Contact forces on a line: energy bounds for AAB, AAC and AABC with masses 1 : 4 : 2

Particles on a continuous line, at zero total momentum, have H = Σpᵢ²/2mᵢ − Σgᵢⱼ δ(xᵢ − xⱼ), with ħ = 1, masses m_A = 1, m_B = 4 and m_C = 2, and couplings g_AA = 2, g_AB = 3, g_AC = 4 and g_BC = 0. Like particles are bosons. Bound the bottom E of the spectrum of AAB, AAC and AABC, and test its stability.

Bounds given as decimals are rounded outwards (lower ones down, upper ones up), and decimal values of ε down. Percentages come from the printed numbers.

Pairs. If the kinetic energy is shared out as Σaᵢⱼpᵢⱼ², with pᵢⱼ conjugate to xᵢ − xⱼ, each attractive pair contributes at least −g²/4a. With μ the reduced mass, the naive a = 1/[2μ(N − 1)], for N particles, drops the pairs' overall motion, and Hall and Post's a = (mᵢ + mⱼ)/(2μΣm) does not. Their optimized version also mixes spectators' momenta into each pᵢⱼ (particles are numbered alphabetically). Percentages are gaps to the best upper bound, relative to its size.
For AAB, the attractive pairs AA and AB get a = (1/2, 5/16) and E ≥ −2 + 2 × (−36/5) = −82/5 (57%), or a = (1/3, 25/48) and E ≥ −3 + 2 × (−108/25) = −291/25 (11%). With p₁₂ = (p₁ − p₂)/2 and p₁₃ = (p₁ − p₃)/2 − (3/11)p₂, the shares can be a = (0.4053, 0.4979), rounded down, and E ≥ −11.51 (10%).
For AAC, the attractive pairs AA and AC get a = (1/2, 3/8) and E ≥ −2 + 2 × (−32/3) = −70/3 (61%), or a = (1/2, 9/16) and E ≥ −2 + 2 × (−64/9) = −146/9 (12%). With p₁₂ = (p₁ − p₂)/2 and p₁₃ = (p₁ − p₃)/2 − (2/9)p₂, the shares can be a = (0.3610, 0.6124), rounded down, and E ≥ −15.84 (9.4%).
For AABC, the attractive pairs AA, AB and AC get a = (1/3, 5/24, 1/4) and E ≥ −3 + 2 × (−54/5) + 2 × (−16) = −283/5 (107%), or a = (1/4, 25/64, 9/32) and E ≥ −4 + 2 × (−144/25) + 2 × (−128/9) ≥ −43.97 (61%). With p₁₂ = (p₁ − p₂)/2, p₁₃ = (p₁ − p₃)/2 − (17/108)p₂ − (5/108)p₄ and p₁₄ = (p₁ − p₄)/2 − (15/112)p₂ − (3/112)p₃, the shares can be a = (0.2819, 0.3672, 0.4984), rounded down, and E ≥ −31.86 (17%).

Orderings. Cut space into the orderings of the particles, and split each contact's g into shares y and y′ for the two orderings that meet there. In one ordering, give the particles numbers u that step up by y from left to right. Completing the squares |∂ᵢΨ + 2mᵢuᵢΨ|², with Σmu shifted to 0, absorbs those shares and leaves the energy ε = −2[Σmu² − (Σmu)²/Σm], so E ≥ min ε. One choice is y = g/2. Another is Barta's, 2mᵢuᵢ = −∂ᵢ ln ψ for ψ = exp(−Σκᵢⱼ|xᵢ − xⱼ|) with κ = μg, and then ε is ψ's local energy. Mirror images are counted together.
For AAB, κ = 1 (AA) and 12/5 (AB).
ordering | ε for y = g/2 | 2mu from ψ | its ε
AAB | −35/3 | −17/5, −7/5, 24/5 | −241/25
ABA | −9 | −17/5, 0, 17/5 | −289/25
Halving is limited by AAB, where u = (0, 1, 5/2) and E ≥ −2[26 − 11²/6] = −35/3 (12%). Barta's choice is limited by ABA, and gives E ≥ −289/25 (11%).
For AAC, κ = 1 (AA) and 8/3 (AC).
ordering | ε for y = g/2 | 2mu from ψ | its ε
AAC | −27/2 | −11/3, −5/3, 16/3 | −137/9
ACA | −16 | −11/3, 0, 11/3 | −121/9
Halving is limited by ACA, where u = (0, 2, 4) and E ≥ −2[24 − 8²/4] = −16 (10%). Barta's choice is limited by AAC, and gives E ≥ −137/9 (5.1%).
For AABC, κ = 1 (AA), 12/5 (AB), 8/3 (AC) and 0 (BC).
ordering | ε for y = g/2 | 2mu from ψ | its ε
AABC | −13 | −91/15, −61/15, 24/5, 16/3 | −36.67
AACB | −79/4 | −91/15, −61/15, 16/3, 24/5 | −36.67
ABAC | −183/4 | −91/15, 0, 11/15, 16/3 | −25.79
ABCA | −199/16 | −91/15, 0, 0, 91/15 | −36.81
ACAB | −65 | −91/15, 0, 19/15, 24/5 | −22.09
BAAC | −223/4 | −24/5, −19/15, 11/15, 16/3 | −11.07
Halving is limited by ACAB, where u = (0, 2, 4, 11/2) and E ≥ −2[145 − 30²/8] = −65 (138%). Barta's choice is limited by ABCA, and gives E ≥ −36.81 (35%).

Best shares. Maximizing min ε, with y + y′ ≥ g at each contact, is a convex problem, whose solution is rounded here. The last column compares its multipliers with the orderings' probabilities in the best one-term trial state, each rounded so that they add up to 1. For AAB:
ordering | y | ε | probability
AAB | 1, 1.383 | −10.46 | 0.563 / 0.581
ABA | 1.617, 1.617 | −10.46 | 0.437 / 0.419
So E ≥ −10.46, and with six decimals in y, E ≥ −10.457 (0.11%, 0.05 s).
For AAC:
ordering | y | ε | probability
AAC | 1, 2.097 | −14.49 | 0.594 / 0.583
ACA | 1.903, 1.903 | −14.49 | 0.406 / 0.417
So E ≥ −14.49, and with six decimals in y, E ≥ −14.4876 (0.049%, 0.01 s).
For AABC:
ordering | y | ε | probability
AABC | 1, 2.27, 0.54 | −27.89 | 0.158 / 0.135
AACB | 1, 2.81, −0.54 | −27.89 | 0.156 / 0.139
ABAC | 2.42, 0.73, 1.31 | −28.00 | 0.179 / 0.178
ABCA | 2.59, 0, 2.69 | −27.89 | 0.232 / 0.200
ACAB | 2.4, 1.19, 0.41 | −28.10 | 0.160 / 0.184
BAAC | 0.58, 1, 1.6 | −27.97 | 0.115 / 0.164
So E ≥ −28.10, and with six decimals in y, E ≥ −27.95 (2.3%, 0.03 s).

Upper bounds. The state exp(−Σ c × gap between neighbours) is continuous if each rate c depends only on the two groups that the gap separates, and an ordering then has weight Π1/c, as does its mirror image.
For AAB, ψ has c = 17/5 (A|AB) and 24/5 (B|AA), and the weighted mean of its ε gives E ≤ −10.43. Rates (3.4, 4.9) give −10.440, and a sum of six such terms gives −10.445 (0.3 s).
For AAC, ψ has c = 11/3 (A|AC) and 16/3 (C|AA), and the weighted mean of its ε gives E ≤ −275/19. Rates (3.7, 5.3) give −14.4780, and a sum of six such terms gives −14.4805 (0.2 s).
For AABC, ψ has c = 91/15 (A|ABC), 24/5 (B|AAC), 16/3 (C|AAB), 152/15 (AA|BC) and 91/15 (AB|AC), and the weighted mean of its unrounded ε gives E ≤ −25.91. Rates (5.7, 6.2, 6.4, 9.5, 7.2) give −27.01, and a sum of six such terms gives −27.33 (3.0 s).

Result. The same method bounds the fragments, whose energies are the break-up thresholds. For AAB, −10.457 ≤ E ≤ −10.445. The thresholds obey E(AB) ≥ −18/5 and E(AA) ≥ −1, so AAB is stable by at least 6.8. For AAC, −14.4876 ≤ E ≤ −14.4805. The thresholds obey E(AC) ≥ −16/3 and E(AA) ≥ −1, so AAC is stable by at least 9.1. For AABC, −27.95 ≤ E ≤ −27.33. The thresholds obey E(AAC) ≥ −14.49, E(ABC) ≥ −10.57, E(AAB) ≥ −10.46 and E(AC) + E(AB) ≥ −8.94, and the rest are no lower than the last, so AABC is stable by at least 12.